H₂⁺ at a bond length of 10 in a spheroidal cavity, lowest πu state: a lower bound from the local energy, built term by term

An electron moves around two fixed nuclei on the z axis: A, of charge 1, at z = −5, and B, of charge 1, at z = 5. Its distances are a from A and b from B. A hard wall confines it to a + b ≤ 15. E is the lowest level with angular momentum 1 about the z axis. In atomic units, without the constant Coulomb energy between A and B,
  H = −∇²/2 + V, with V = −1/a − 1/b.
A large variational calculation gives E ≈ −0.094713 (computed). The task is to prove a lower bound without a basis set.

The configurations are |a − b| ≤ 10 ≤ a + b ≤ 15. Let c = (a² + b² − 100)/(2ab), the cosine of the angle between the directions to A and B. The lowest state is unique and has no nodes beyond those that its symmetry forces, so it is χ times a function of a and b that is symmetric in a and b, where χ = x + iy. As ∇²χ = 0, ∇²(χf) = χΔf, where Δf = ∇²f + 2∇χ·∇f/χ. Then
  |∇a|² = 1, |∇b|² = 1, ∇a·∇b = c, Δa = 4/a, Δb = 4/b.

The local energy of φ = χ exp(−S) is
  W = Hφ/φ = V + ΔS/2 − |∇S|²/2.
For any state ψ of this form, integration by parts gives ⟨ψ|H − W|ψ⟩ = ∫|∇ψ − ψ∇φ/φ|²/2 ≥ 0, so E ≥ inf W (Barta's inequality). Here S must be finite inside the region. It may have cusps, but no kink across a surface, which would add a delta function to W. W is concave in the coefficients of S, so optimizing them is a convex problem with one constraint for each configuration, and only a few constraints are active. Adding a multiple of f to S changes W at the rate Δf/2 − ∇S·∇f. It can raise the best bound by at most its coefficient times the sum of these rates, weighted by the active constraints' Lagrange multipliers. Limits are for ε → 0⁺. Where W diverges, the constraint is that its leading coefficient is not negative, and the rates are those of that coefficient. The rates use the printed coefficients. Multipliers and optimized values are only computed. The multipliers add up to 1, apart from those where W diverges, and negligible ones are left out. “Proved” means that W ≥ the bound, with its denominators cleared, was verified rigorously for all configurations by Bernstein subdivision. Proved bounds are rounded down, and the gaps and their percentages come from the bounds and E as printed.

Start with S = α(a + b) + β ln(15 − a − b), for which
  W = (2α − 1)/a + (2α − 1)/b − 2β/(a(15 − a − b)) − 2β/(b(15 − a − b)) − β/(15 − a − b)² − βc/(15 − a − b)² − (α − β/(15 − a − b))² − c(α − β/(15 − a − b))².
With β = −0.8 and α = 0.34, E ≥ −0.34 is proved, which leaves a gap of 0.25 to the computed E.
At the optimum, the active constraints are:
  (1) a = 11.6, b = 1.6 (on the axis, on the side of B): multiplier 1
  (2) a = 10 + ε, b = ε (at B): εW → 2α − 2β/5 − 1, multiplier 0.86
Constraint (1) lies on a = 10 + b, where
  W = (2α − 1)/b + (2α − 1)/(10 + b) − 2β/((10 + b)(5 − 2b)) − 2β/(b(5 − 2b)) − 2β/(5 − 2b)² − (2α − 2β/(5 − 2b))²/2.

Each new term comes from a scan of simple ones, with constants sized from the variational wave function. Every candidate in turn is added, with all the coefficients roughly optimized, and one is picked by how much of the gap it closes, with a penalty for a long Δf. The other candidates shown are sampled afterwards, favouring those that gain, but leaving out any that beat it or nearly tie. Pairs of the candidates shown are tried too, though some may be skipped. A pair is kept only if it looks clearly better than those tried that include the term picked and have no tiny coefficient. The search also tries dropping a term that it added earlier, or changing any constant in it. These tries are reported only when they are adopted.

Round 1. About 40 candidates are tried for a term γf, including these:
  f = ln(100 + ab), Δf = 4a/(b(100 + ab)) + 4b/(a(100 + ab)) + 2c/(100 + ab) − a²/(100 + ab)² − b²/(100 + ab)² − 2abc/(100 + ab)².
  f = ln(20 + a) + ln(20 + b), Δf = 4/(a(20 + a)) − 1/(20 + a)² + 4/(b(20 + b)) − 1/(20 + b)².
  f = (a − b)², Δf = 20 − 8a/b − 8b/a − 4c.
  f = 1/(a² + b²), Δf = −4(200 + a² + b²)/(a² + b²)³.
With all the coefficients optimized again:
  f | rates at (1), (2) | weighted sum | best γ | bound
  ln(100 + ab) | −0.048, 0.2 | 0.12 | 2.7 | −0.104
  ln(20 + a) + ln(20 + b) | −0.061, 0.1 | 0.025 | 15 | −0.110
  (a − b)² | −22, −40 | −56 | −0.0056 | −0.100
  1/(a² + b²) | 0.0019, 0 | 0.0019 | 56 | −0.223
Keep (a − b)², so that S = α(a + b) + β ln(15 − a − b) + γ(a − b)².
With γ = −0.0055, β = −1 and α = 0.22, E ≥ −0.1007 is proved, which leaves a gap of 0.0060.
At the optimum, the active constraints are:
  (1) a = 8.7, b = 3.3 (on the side of B): multiplier 1
  (2) a = 7.5 − ε, b = 7.5 − ε (at the wall, in the midplane): ε²W → −5β²/18 − 5β/18, multiplier 0.3

Round 2. About 35 candidates are tried for a term δf, including these:
  f = 1/(a + b), Δf = −4/(a(a + b)²) − 4/(b(a + b)²) + 4(1 + c)/(a + b)³.
  f = ab/(10 + a + b), Δf = −2(50 − 5a − 5b − 2a² + 2ab − 2b²)/(ab(10 + a + b)).
  f = ln(5 + a) + ln(5 + b), Δf = 4/(a(5 + a)) − 1/(5 + a)² + 4/(b(5 + b)) − 1/(5 + b)².
  f = ab, Δf = 4a/b + 4b/a + 2c.
The rates are left out, because not all their weighted sums are reliable.
With all the coefficients optimized again:
  f | best δ | bound
  1/(a + b) | 3.9 | −0.0972
  ab/(10 + a + b) | 0.39 | −0.0995
  ln(5 + a) + ln(5 + b) | −0.46 | −0.0985
  ab | 0.012 | −0.0961
Keep ab, so that S = α(a + b) + β ln(15 − a − b) + γ(a − b)² + δab.
With δ = 0.0116, γ = −0.0024, β = −1 and α = 0.1506, E ≥ −0.09608 is proved, which leaves a gap of 0.0014.
At the optimum, the active constraints are:
  (1) a = 9, b = 3.6 (on the side of B): multiplier 0.76
  (2) a = 7.65, b = 2.35 (between A and B, on the side of B): multiplier 0.24
  (3) a = 7.5 − ε, b = 7.5 − ε (at the wall, in the midplane): ε²W → −5β²/18 − 5β/18, multiplier 0.21
Constraint (2) lies on a = 5 + 0.5ℓ, b = 5 − 0.5ℓ for some ℓ, where
  W = 4γ − δ + 2(10α − 2β − 5)/(5(10 + ℓ)) + 2δ(10 − ℓ)/(10 + ℓ) + 8γℓ/(10 + ℓ) + 2(10α − 2β − 5)/(5(10 − ℓ)) + 2δ(10 + ℓ)/(10 − ℓ) − 8γℓ/(10 − ℓ) − (0.5δ(10 − ℓ) − 0.5δ(10 + ℓ) + 4γℓ)²/2.

Round 3. About 30 candidates are tried for a term ηf, including these:
  f = a/(5 + a) + b/(5 + b), Δf = 4/(a(5 + a)) − 6/(5 + a)² + 2a/(5 + a)³ + 4/(b(5 + b)) − 6/(5 + b)² + 2b/(5 + b)³.
  f = a/(2 + a) + b/(2 + b), Δf = 4/(a(2 + a)) − 6/(2 + a)² + 2a/(2 + a)³ + 4/(b(2 + b)) − 6/(2 + b)² + 2b/(2 + b)³.
  f = ln(100 + ab).
  f = (a − b)⁶, Δf = 24(a − b)⁵/a − 24(a − b)⁵/b + 60(1 − c)(a − b)⁴.
  f = ln(50 + (a − b)²), Δf = 8(a − b)/(a(50 + (a − b)²)) − 8(a − b)/(b(50 + (a − b)²)) + 4(1 − c)/(50 + (a − b)²) + 8(a − b)²(c − 1)/(50 + (a − b)²)².
With all the coefficients optimized again:
  f | rates at (1), (2), (3) | weighted sum | best η | bound
  a/(5 + a) + b/(5 + b) | −0.023, 0.065, 0 | −0.0019 | no gain (meaning under about 1% of what is left to gain)
  a/(2 + a) + b/(2 + b) | −0.0234, 0.0596, 0 | −0.0035 | −0.025 | −0.09604
  ln(100 + ab) | −0.017, 0.046, 0 | −0.0019 | −0.41 | −0.09585
  (a − b)⁶ | 22000, 38000, 0 | 26000 | 0.000000021 | −0.09557
  ln(50 + (a − b)²) | −0.021, −0.035, 0 | −0.024 | −0.042 | −0.09520
Keep ln(50 + (a − b)²), so that S = α(a + b) + β ln(15 − a − b) + γ(a − b)² + δab + η ln(50 + (a − b)²).
With η = −0.04, δ = 0.0117, γ = −0.001715, β = −1 and α = 0.1497, E ≥ −0.09521 is proved, which leaves a gap of 0.00050.
At the optimum, the active constraints are:
  (1) a = 6.3, b = 6.3 (in the midplane): multiplier 0.536
  (2) a = 9.5, b = 3 (on the side of B): multiplier 0.27
  (3) a = 8.25, b = 1.75 (between A and B, on the side of B): multiplier 0.19
  (4) a = 5, b = 5 (between A and B, in the midplane): W = 4α/5 − 4β/25 + 4γ + 3δ + 2η/25 − 2/5, multiplier 0.004
  (5) a = 7.5 − ε, b = 7.5 − ε (at the wall, in the midplane): ε²W → −5β²/18 − 5β/18, multiplier 0.2
Constraint (1) lies on a = b, where
  W = (50γ − 25δ + η)(50 − b²)/(25b²) + 2(2α − 1)/b + 2γ + 4δ + η/25 − 4β/(b(15 − 2b)) + β(50 − b²)/(b²(15 − 2b)²) − β/(15 − 2b)² − 50(b² − 25)(α + δb − β/(15 − 2b))²/b⁴ − (α(b² − 50)/b² + δ(b² − 50)/b + α + δb − β(b² − 50)/(b²(15 − 2b)) − β/(15 − 2b))²/2.

Round 4. About 30 candidates are tried for a term ζf, including these:
  f = ln(20 + (a − b)²), Δf = 8(a − b)/(a(20 + (a − b)²)) − 8(a − b)/(b(20 + (a − b)²)) + 4(1 − c)/(20 + (a − b)²) + 8(a − b)²(c − 1)/(20 + (a − b)²)².
  f = (a − b)⁶.
  f = ab/(10 + ab), Δf = −10(1000 − 50a² − 100ab − 50b² − a³b − ab³)/(ab(10 + ab)³).
  f = ab/(5 + a + b), Δf = 4a/(b(5 + a + b)) + 4b/(a(5 + a + b)) + 2c/(5 + a + b) − 2a(3 + c)/(5 + a + b)² − 2b(3 + c)/(5 + a + b)² + 4ab(1 + c)/(5 + a + b)³.
  f = ln(100 + a² + b²), Δf = 12(200 + a² + b²)/(100 + a² + b²)².
With all the coefficients optimized again:
  f | rates at (1), (2), (3), (4), (5) | weighted sum | best ζ | bound
  ln(20 + (a − b)²) | 0.13, −0.079, −0.16, 0.2, 0 | 0.019 | 0.013 | −0.09502
  (a − b)⁶ | 0, 32000, 63000, 0, 0 | 21000 | 0.000000011 | −0.09499
  ab/(10 + ab) | −0.0138, −0.0251, 0.105, 0.0245, 0 | 0.0059 | no gain
  ab/(5 + a + b) | −0.106, −0.0636, 0.444, 0.111, 0 | 0.011 | no gain
  ln(100 + a² + b²) | −0.014, −0.028, 0.066, 0.067, 0 | −0.0023 | no gain
Keep (a − b)⁶, so that S = α(a + b) + β ln(15 − a − b) + γ(a − b)² + δab + η ln(50 + (a − b)²) + ζ(a − b)⁶.
With ζ = 0.000000011, η = −0.033, δ = 0.0118, γ = −0.00176, β = −1 and α = 0.1491, E ≥ −0.09501 is proved, which leaves a gap of 0.00030.

In all, S = 0.1491(a + b) − ln(15 − a − b) − 0.00176(a − b)² + 0.0118ab − 0.033 ln(50 + (a − b)²) + 0.000000011(a − b)⁶
gives E ≥ −0.09501. The gap is 0.12% of the first one. Optimized, all the terms give −0.09499, and leaving out one that was added earlier would give:
  without (a − b)²: −0.0973
  without ab: −0.0993
  without ln(50 + (a − b)²): −0.09557